Gap of a frustration-free condensate with 6 modes

N bosons with annihilators a, b, c, d, e, f have the Hamiltonian H/N, where H = B₁†B₁ + B₂†B₂ + B₃†B₃ + B₄†B₄ + B₅†B₅ + B₆†B₆ and
B₁ = ac − b²
B₂ = 2ae − bd
B₃ = 2af − d²
B₄ = 2be − cd
B₅ = bf − de
B₆ = cf − 2e²
Bound the least nonzero level Δ as N → ∞.

All bounds are rounded outwards (lower ones down, upper ones up). The percentage width comes from the printed bounds.

H is a sum of positive terms hᵢⱼ, one for each pair of particles. On monomials in the creation operators it acts by differentiation, and is an integer matrix. It conserves n(b) + 2n(c) + n(e) and n(b) + 2n(c) − n(d) − 2n(f). Two particles: H = [[1,−2], [−1,2]] on ac,b²; H = [[4,−2], [−2,1]] on ae,bd; H = [[4,−4], [−2,2]] on af,d²; H = [[4,−2], [−2,1]] on be,cd; H = [[1,−1], [−1,1]] on bf,de; H = [[1,−4], [−2,8]] on cf,e²; and H = 0 on any other pair. So a pair term has norm 9.

Upper bounds. A condensate φ on which every B vanishes has zero energy. Move one boson to an eigenvector of the weighted sum of ∇B∇Bᵀ/|φ|². That state is an eigenstate of H/N up to an error of order 1/√N, so each nonzero eigenvalue x is at least Δ. A search for condensates with low x gave these examples. By amplitudes a:b:c:d:e:f,
1:0:0:0:0:0 has [[0,0,0,0,0,0], [0,0,0,0,0,0], [0,0,1,0,0,0], [0,0,0,0,0,0], [0,0,0,0,4,0], [0,0,0,0,0,4]], x³(x − 1)(x − 4)² = 0, so Δ ≤ 1.
0:0:1:0:0:0 has [[1,0,0,0,0,0], [0,0,0,0,0,0], [0,0,0,0,0,0], [0,0,0,1,0,0], [0,0,0,0,0,0], [0,0,0,0,0,1]], x³(x − 1)³ = 0, so Δ ≤ 1.
0:0:0:0:0:1 has [[4,0,0,0,0,0], [0,1,0,0,0,0], [0,0,1,0,0,0], [0,0,0,0,0,0], [0,0,0,0,0,0], [0,0,0,0,0,0]], x³(x − 1)²(x − 4) = 0, so Δ ≤ 1.
1:6:36:0:0:0 has [[1296,−432,36,0,0,0], [−432,144,−12,0,0,0], [36,−12,1,0,0,0], [0,0,0,1332,−444,0], [0,0,0,−444,148,0], [0,0,0,0,0,1336]]/1333, x³(1333x − 1336)(1333x − 1441)(1333x − 1480) = 0, so Δ ≤ 1.003.
1:0:0:2:0:2 has [[16,0,0,−16,0,8], [0,8,0,0,−8,0], [0,0,9,0,0,0], [−16,0,0,16,0,−8], [0,−8,0,0,8,0], [8,0,0,−8,0,4]]/9, x³(x − 1)(9x − 16)(x − 4) = 0, so Δ ≤ 1.
0:0:1:0:4:32 has [[4161,0,0,0,0,0], [0,1088,0,−136,0,0], [0,0,1024,0,−512,32], [0,−136,0,17,0,0], [0,0,−512,0,256,−16], [0,0,32,0,−16,1]]/1041, x³(1041x − 1105)(347x − 427)(347x − 1387) = 0, so Δ ≤ 1.062.

Lower bounds. H² sums products of pair terms that coincide (≥ 0), share one particle (T) or are disjoint (R ≥ 0). If T + tR ≥ κH for n particles and some fixed t, averaging over the n-subsets of N particles gives T + tR(n − 3)/(N − 3) ≥ κH(N − 2)/(n − 2). For large N the left side is at most H², so Δ ≥ κ/(n − 2). For n = 3, κ is the least generalized eigenvalue away from the zero mode. On the classes of connected states on which H acts, leaving out repeated spectra:
a²c,ab²: H = [[2,−2], [−2,2]], T = [[2,−2], [−2,2]], κ = 1
a²e,abd: H = [[8,−2], [−4,1]], T = [[32,−8], [−16,4]], κ = 4
abe,acd,b²d: H = [[8,−2,−4], [−2,2,−2], [−2,−1,4]], T = [[36,−6,−24], [−6,2,2], [−12,1,10]], 3κ² − 16κ + 9 = 0, κ = (8 − √37)/3
abf,ade,bd²: H = [[5,−1,−4], [−1,5,−4], [−2,−2,4]], T = [[8,0,−8], [0,12,−12], [−4,−6,10]], (2κ − 3)(3κ − 8) = 0, κ = 3/2
ace,b²e,bcd: H = [[5,−2,−2], [−1,10,−2], [−2,−4,2]], T = [[8,−16,0], [−8,64,−12], [0,−24,6]], 3κ² − 23κ + 24 = 0, κ = (23 − √241)/6
acf,ae²,b²f,bde,cd²: H = [[6,−4,−2,0,−4], [−2,16,0,−2,0], [−1,0,4,−1,0], [0,−4,−2,6,−4], [−2,0,0,−2,4]], T = [[18,−52,−14,18,−16], [−26,160,8,−34,16], [−7,8,10,−8,8], [18,−68,−16,27,−20], [−8,16,8,−10,10]], 8κ⁴ − 126κ³ + 461κ² − 396κ + 93 = 0, κ = 0.4060
aef,bdf,d²e: H = [[8,−2,−4], [−2,2,−2], [−2,−1,4]], T = [[32,−6,−20], [−6,3,0], [−10,0,10]], 3κ² − 16κ + 15 = 0, κ = (8 − √19)/3
bcf,be²,cde: H = [[2,−4,−1], [−2,16,−2], [−1,−4,2]], T = [[2,−32,6], [−16,160,−24], [6,−48,6]], 3κ² − 28κ − 24 = 0, κ = (14 − 2√67)/3
bef,cdf,de²: H = [[5,−2,−2], [−2,2,−4], [−1,−2,10]], T = [[9,0,−18], [0,2,−8], [−9,−4,34]], 3κ² − 14κ + 9 = 0, κ = (7 − √22)/3
cef,e³: H = [[1,−12], [−2,24]], T = [[16,−192], [−32,384]], κ = 16
That proves nothing.
For n = 4, t = 1, κ is the least generalized eigenvalue away from the zero mode. On the worst classes of connected states on which H acts, leaving out repeated spectra:
ac²f,ace²,b²cf,b²e²,bcde,c²d²: H = [[8,−4,−2,0,0,−4], [−4,17,0,−2,−2,0], [−2,0,5,−4,−1,0], [0,−1,−2,26,−2,0], [0,−4,−2,−8,7,−8], [−2,0,0,0,−2,6]], T + R = [[44,−64,−20,16,18,−32], [−64,200,16,−64,−34,32], [−20,16,20,−80,−2,16], [8,−32,−40,544,−52,16], [36,−68,−4,−208,59,−64], [−16,16,8,16,−16,28]], 468κ⁵ − 19733κ⁴ + 264989κ³ − 1311914κ² + 2277648κ − 990720 = 0, κ = 0.6446
bc²f,bce²,c²de: H = [[3,−4,−1], [−4,16,−4], [−1,−4,3]], T + R = [[6,−36,12], [−36,176,−52], [12,−52,14]], 2κ² − 21κ − 15 = 0, κ = (21 − √561)/4
bcf²,be²f,cdef,de³: H = [[4,−4,−1,0], [−4,17,−2,−3], [−2,−4,3,−12], [0,−1,−2,27]], T + R = [[12,−44,3,24], [−44,202,−20,−102], [6,−40,27,−240], [8,−34,−40,534]], 29κ³ − 936κ² + 7389κ − 5250 = 0, κ = 0.7871
That proves nothing.

Lower bounds on Δ as n grows. Knabe's version uses only the n-particle gap ε and the pair term's norm, and the other columns are κ/(n − 2):
n | largest matrix | gap ε of H ≥ | Knabe (ε − 9)/(n − 2) | t = 0 | t = 1 | t = 100 | seconds
3 | 5 | 3 | none | fails (≈ −0.79) | fails (≈ −0.79) | fails (≈ −0.79) | 0.04
4 | 6 | 4 | none | fails (≈ −0.34) | fails (≈ −0.34) | fails (≈ −0.34) | 0.08
5 | 9 | 5 | none | fails (≈ −0.066) | fails (≈ −0.066) | fails (≈ −0.066) | 0.1
7 | 18 | 7 | none | 0.241 | 0.241 | 0.241 | 0.8
10 | 40 | 10 | 1/8 | 0.434 | 0.469 | 0.469 | 2

So 0.469 ≤ Δ ≤ 1, a width of 53% of the upper bound. A worst state (uncertified) at n = 10, t = 100 has mean composition ≈0:5:80:5:5:5%, against 0:0:100:0:0:0% for the nearest tied best condensate above.